Barta bounds for the 2pπ level of OLi¹⁰⁺ at R = 0.3

An electron in ℝ³ has H = −½Δ − 8/r_A − 3/r_B in atomic units, with A and B fixed 0.3 apart. With ξ = (r_A+r_B)/0.3 and η = (r_B−r_A)/0.3, 2pπ is ρe^(iφ)f(ξ)g(η), in cylindrical ρ and φ, where f has no node and g has no node. We enclose its energy E without any integral.

Bounds are rounded outwards (lower ones down, upper ones up). Gaps come from the printed bounds.

The atomic ψ = ρe^(iφ)exp(−4r_A) has Hψ/ψ = −8 − 3/r_B, which has no floor. With both cusps, ρe^(iφ)exp(−4r_A − (3/2)r_B) has Hψ/ψ = −73/8 − 6cos θ, where AB subtends θ at the electron, so −121/8 ≤ E ≤ −25/8.

For E = −(200/9)p², 2r_Ar_B(H−E) acts on fg as the sum of
X = −(ξ²−1)∂² − 4ξ∂ + p²(ξ²−1) − 3.3ξ and Y = −(1−η²)∂² + 4η∂ + p²(1−η²) − 1.5η.
X's lowest eigenvalue α and Y's lowest β grow with p and cancel at 2pπ, so α + β ≥ 0 at some p proves E ≥ −(200/9)p². By Barta's inequality they lie within the ranges of Xf/f and Yg/g for positive trial functions.

From below, take p = 0.79, t = (ξ−1)/(ξ+1) in [0,1), and f = (ξ+1)^(0.09) e^(−0.79ξ)h(t). Then Xf/f has the term (1.58×2.09 − 3.3)ξ ≥ 0.0022, and the rest is −0.3222 − 0.0981t − [t(1−t)²h″ + (2 − 4.98t − 0.18t²)h′]/h. Put h = exp(∫v dt) with v = 0.02. That makes the rest
−0.3622 + 0.0011t + 0.0044t² − 0.0004t³,
which runs from −0.3622 at t = 0 to −0.3571 at 1. Adding the ξ term's 0.0022, α ≥ −0.360.
Put g = exp(∫v dη) with v = 0.38 + 0.1η. Then Yg/g = 0.6241 − 1.5η − 0.6241η² − (1−η²)(0.2444 + 0.076η + 0.01η²) + 4η(0.38 + 0.1η)
= 0.3797 − 0.056η + 0.0103η² + 0.076η³ + 0.01η⁴,
whose turning and end values are 0.3800 at η = −1, 0.4020 at −0.58, 0.3639 at 0.44 and 0.4200 at 1. So β ≥ 0.363, α + β ≥ 0.003, and E ≥ −(200/9)(0.79)² ≥ −13.869. Here and below, coefficients are shown rounded, but each step and value uses the exact ones.

From above, take p = 0.785, and f = (ξ+1)^(0.1) e^(−0.785ξ)h(t). Then Xf/f has the term (1.57×2.1 − 3.3)ξ ≤ −0.003, and the rest is −0.357 − 0.11t − [t(1−t)²h″ + (2 − 4.94t − 0.2t²)h′]/h. Put h = exp(∫v dt) with v = 0.02. That makes the rest
−0.397 − 0.0116t + 0.0048t² − 0.0004t³,
which runs from −0.3970 at t = 0 to −0.4042 at 1. Adding the ξ term's −0.003, α ≤ −0.400.
Put g = exp(∫v dη) with v = 0.39 + 0.08η. Then Yg/g = 0.6162 − 1.5η − 0.6162η² − (1−η²)(0.2321 + 0.0624η + 0.0064η²) + 4η(0.39 + 0.08η)
= 0.3841 − 0.0024η − 0.0705η² + 0.0624η³ + 0.0064η⁴,
whose turning and end values are 0.2600 at η = −1, 0.3841 at −0.02, 0.3708 at 0.70 and 0.3800 at 1. So β ≤ 0.385, α + β ≤ −0.015, and E ≤ −(200/9)(0.785)² ≤ −13.69.

At p = 0.79, α's floor −0.360 becomes −0.42 without the coefficient 0.02. At p = 0.79, β's floor 0.363 becomes −1.10 without the coefficient 0.38 and −0.02 without the coefficient 0.1. Without (ξ+1)^(0.09), Xf/f would fall like −0.14ξ and give no bound.

Tuning p and the polynomials in the two exponents, of the listed degrees in t and η, gives these bounds on E. It starts from a fit to the finite-difference results below. The slack is how far the floors lie under α and β at the true p.
degrees | lower | upper | gap/(−E) | slack under α, β | time
0, 0 | −22.9 | −10.0 | 93% | 0.06, 2 | 4 ms
0, 1 | −15.2 | −13.3 | 14% | 0.06, 0.4 | 30 ms
1, 2 | −13.835 | −13.765 | 0.51% | 0.0001, 0.01 | 60 ms
1, 3 | −13.7983 | −13.7947 | 0.026% | 0.0001, 0.0001 | 0.1 s
2, 4 | −13.79770 | −13.79729 | 0.0030% | <10⁻⁶, 6×10⁻⁵ | 90 ms
3, 6 | −13.7975225 | −13.7975209 | 1.2×10⁻⁵% | <10⁻⁶, <10⁻⁶ | 0.1 s

Finite differences, uncertified, give E ≈ −13.7975 and α = −β ≈ −0.3769. At degree 2, the best Yg/g touches its floor at −1.00 (weight 0.14) and 0.35 (weight 0.86), the weights being the Lagrange multipliers of the search for the highest floor. As a distribution these have ⟨η⟩ = 0.16 and ⟨η²⟩ = 0.25, against the true 0.15 and 0.22.